Error bounds on the quadrupole moment Θ_xx of dichlorocarbene

Dichlorocarbene, CCl₂, lies in the yz plane, with z pointing from C along the bisector of its two equal bonds. It has C–Cl = 1.74 Å and ∠ClCCl = 109°. Ĥ is the Coulomb Hamiltonian of 16 electrons (24 more are frozen) in 11 orbitals: 5b₂² 7a₁² 6b₂² 8a₁² 2b₁² 2a₂² 7b₂² 9a₁² of Hartree–Fock (RHF) in cc-pVDZ, and the 3 virtual combinations closest to the STO-3G space. Its rounded integrals define a finite-basis problem, not the continuum one. Energies are in mEh, with totals counted from E(RHF) = −956.763 Eh. The Fock levels are 5b₂ −1128 (90% on Cl), 7a₁ −809 (61% on Cl), 6b₂ −613 (73% on Cl), 8a₁ −580 (74% on Cl), 2b₁ −552 (85% on Cl), 2a₂ −485 (100% on Cl), 7b₂ −470 (100% on Cl), 9a₁ −406 (54% on C), 3b₁ 102 (85% on C), 10a₁ 284 (54% on C) and 8b₂ 343 (62% on C). Percentages are uncertified weights of orbitals on sets of like atoms and, below, of vectors in excitations i → a of the RHF determinant (only the largest are listed).

ψ is the lowest of 2351 ¹A₁ states (in C₂v), and A is the quadrupole moment Θ_xx, ½Σq(3x² − r²) over all charges q, about the centre of nuclear charge (in ea₀²). Operators are projected on these states. Enclose ⟨A⟩ in ψ from the means E, a and standard deviations σ, Δ of Ĥ, A in trial states φ: configuration interaction truncated by excitation rank. A sharp floor under the second level may be used. Bounds are rounded outwards. Widths are taken from the printed bounds; other table entries, intermediate steps and diagnostics use unrounded values.

As an exception, ratios quoted in the text come from the printed numbers. Bounds on sin θ are rounded up, and the worst-case cos θ down.

The one-electron matrix of A has the rounded eigenvalues 0.06, 0.83, 1.52, 1.96, 2.02, 2.04, 2.95, 4.38, 4.54, 5.53, 6.67, and the nuclei and frozen electrons add −51.90. Filling the unrounded ones from either end with 8 pairs gives A₋ = −20.4 ≤ A ≤ A₊ = 8.4. Shell by shell, RHF gives −51.899 (nuclei and frozen electrons) + 2×3.256 (5b₂) + 2×3.763 (7a₁) + 2×3.969 (6b₂) + 2×3.736 (8a₁) + 2×1.201 (2b₁) + 2×2.040 (2a₂) + 2×4.747 (7b₂) + 2×3.902 (9a₁) ≈ 1.33. The determinant's Δ² = 2×2.05² (7a₁ → 10a₁) + 2×1.23² (6b₂ → 8b₂) + 2×0.969² (2b₁ → 3b₁) + 2×0.666² (5b₂ → 8b₂) + 2×0.375² (9a₁ → 10a₁) + 2×0.282² (8a₁ → 10a₁) + … ≈ 3.83², and its σ² = 296² is 12% 6b₂ 2b₁ → 3b₁ 8b₂, 8.6% 6b₂² → 8b₂² and 8.3% 7a₁ 6b₂ → 10a₁ 8b₂. The second ¹A₁ level (53% 2b₁ → 3b₁), rounded down, is β = 236. A verified Cholesky factorization of Ĥ − β plus a rank-one term proves that only ψ lies below it (this step needs the whole matrix, and is not timed below).

Write ψ = φ cos θ + χ sin θ, with χ ⊥ φ. Any admixture of levels above β adds to the spread of φ's energy, so (Temple, Eckart) tan θ ≤ σ/(β − E), which for CISD is 105.6/(236 + 66.0): at worst, sin θ = 0.331 and cos θ = 0.9436. If B ⪰ 0 has mean b in φ, Cauchy–Schwarz gives ⟨B⟩ ≥ ⟨ψ|B|φ⟩²/b ≥ (b cos θ − Δ sin θ)²/b for a positive bracket (Weinhold). Here a = 0.88 and Δ = 3.511. For B = A + 20.4 the bracket is 21.28×0.9436 − 3.511×0.331 = 18.92, so ⟨A⟩ ≥ −20.4 + 18.92²/21.28 ≈ −3.6. For B = 8.4 − A the bracket is 7.52×0.9436 − 3.511×0.331 = 5.93, so ⟨A⟩ ≤ 8.4 − 5.93²/7.52 ≈ 3.8.

The same steps for each trial state, with the milliseconds taken to find it, give:
φ | dimension | ms | E | σ | a | Δ | sin θ ≤ | lower | upper
RHF | 1 | <0.1 | 0.0 | 296 | 1.33 | 3.83 | 0.783 | −15.3 | 8.2
CISD | 94 | 0.9 | −66.0 | 106 | 0.88 | 3.51 | 0.331 | −3.6 | 3.8
CISDT | 445 | 12 | −68.9 | 66.9 | 0.93 | 3.47 | 0.215 | −1.5 | 2.7
CISDTQ | 1269 | 240 | −70.8 | 21.8 | 0.90 | 3.46 | 0.0708 | 0.3 | 1.5
CISDTQ5 | 2031 | 1700 | −70.9 | 4.76 | 0.90 | 3.46 | 0.0156 | 0.78 | 1.01

The RHF value, 1.327, is first excluded by CISDTQ5, and that proves that correlation in this space lowers ⟨A⟩ by 0.31 to 0.55 ea₀². ⟨A⟩ is positive, as CISDTQ is the first to prove. The width at CISDTQ5 is 54% of 0.426, the distance from RHF's 1.327 to the uncertified true 0.901.

Diagonalization (uncertified) gives E₀ = −70.89 and ⟨A⟩ = 0.901, and locates the slack. For some of the trial states, the table compares the bound on sin θ that an exact E₀ would allow with the true value, and then shows what the error χ is made of and how much it changes ⟨A⟩:
φ | E − E₀ | Eckart's √((E − E₀)/(β − E₀)) | true sin θ | χ | unsigned cosine of χ and (A − a)φ | linear term, sin 2θ ⟨χ, Aφ⟩ | ⟨A⟩ − a
CISD | 4.9 | 0.13 | 0.056 | 53% triples | 0.069 | 0.027 | 0.021
CISDT | 1.9 | 0.080 | 0.032 | 84% quadruples | 0.14 | −0.031 | −0.034
CISDTQ | 0.13 | 0.021 | 0.0066 | 87% 5-fold excitations | 0.017 | 0.00080 | 0.00067
CISDTQ5 | 0.0062 | 0.0045 | 0.0013 | 97% 6-fold excitations | 0.014 | −0.00013 | −0.00014

At CISDT, the bound on sin θ is 6.7 times the truth: it allows for an error only 307 above E₀, while the root-mean-square excitation is 2110. For CISDT, (A − a)φ is 89% singles and χ mainly quadruples, and taking the two as parallel overstates the linear term 7.1-fold.

With CISDTQ5's sin θ ≤ 0.0156, other observables are bounded too:
observable | range | RHF | a | Δ | lower | upper
dipole moment μ_z, Σqz over all charges q, about the centre of nuclear charge (in D) | [−13.6, 27.1] | 0.85 | 1.07 | 4.14 | 0.94 | 1.21
inverse-distance sum at C, Σ1/r over the active electrons, with r measured from the C nucleus (in a₀⁻¹) | [5.73, 9.71] | 6.529 | 6.590 | 0.515 | 6.573 | 6.607

Varying C–Cl, with new orbitals, CISDTQ5 gives:
C–Cl | β − E | σ | sin θ ≤ | range | a | Δ | lower | upper
1.50 Å | 347 | 2.87 | 0.00826 | [−16.9, 8.5] | 1.55 | 2.99 | 1.49 | 1.60
1.74 Å | 307 | 4.76 | 0.0156 | [−20.4, 8.4] | 0.90 | 3.46 | 0.78 | 1.01
2.00 Å | 202 | 8.56 | 0.0423 | [−24.1, 8.9] | 0.46 | 3.93 | 0.08 | 0.80
2.30 Å | 120 | 14.2 | 0.118 | [−28.5, 10.6] | 0.2 | 4.43 | −1.3 | 1.4
2.80 Å | 51 | 26.6 | 0.460 | [−37.3, 14.9] | −0.02 | 5.22 | −12.1 | 7.1